A sum of squares for the Majorana–Hubbard model on an infinite two-leg ladder

The γᵢ are Hermitian, with γᵢγⱼ + γⱼγᵢ = 2δᵢⱼ, and both fermion parities are allowed. A string is a Hermitian product such as iγ₁γ₂, and squares to 1. H is the sum of h over all shifts of the site numbers by multiples of 2. Enclose the ground-state energy per cell, e₀, for
  h = 3iγ₁γ₂ + iγ₁γ₃ + iγ₂γ₄ + 2γ₁γ₂γ₃γ₄

Giving each term its own lowest eigenvalue, e₀ ≥ −7. The aim is to write the energy as a constant plus squares A†A, whose means cannot be negative. H is unchanged by shifts. Average the ground state over them, and write ≃ between operators that then have equal means. Take
  A₁ = 1 + iγ₁γ₃ + iγ₂γ₄ + γ₁γ₂γ₃γ₄
    A₁² = 4 + 4iγ₁γ₃ + 4iγ₂γ₄ + 4γ₁γ₂γ₃γ₄
Let W = A₁², and compare it with the energy term by term:
operator | coefficient in W | in 4h
iγ₁γ₂ | 0 | 12
iγ₁γ₃ | 4 | 4
iγ₂γ₄ | 4 | 4
γ₁γ₂γ₃γ₄ | 4 | 8
1 | 4 | 0
So 4h ≃ W − 4 + 12iγ₁γ₂ + 4γ₁γ₂γ₃γ₄. As ⟨W⟩ ≥ 0 and no string's mean exceeds 1 in size, e₀ ≥ (−4 − 12 − 4)/4 = −5.

For an upper bound, take the state with iγ₁γ₂ = −1, repeated every two sites. Only products of the fixed strings have nonzero means, so ⟨iγ₁γ₃⟩ = ⟨iγ₂γ₄⟩ = 0, ⟨γ₁γ₂γ₃γ₄⟩ = −1. This gives ⟨h⟩ = 3·(−1) + 2·(−1) = −5. The bounds meet, so e₀ = −5.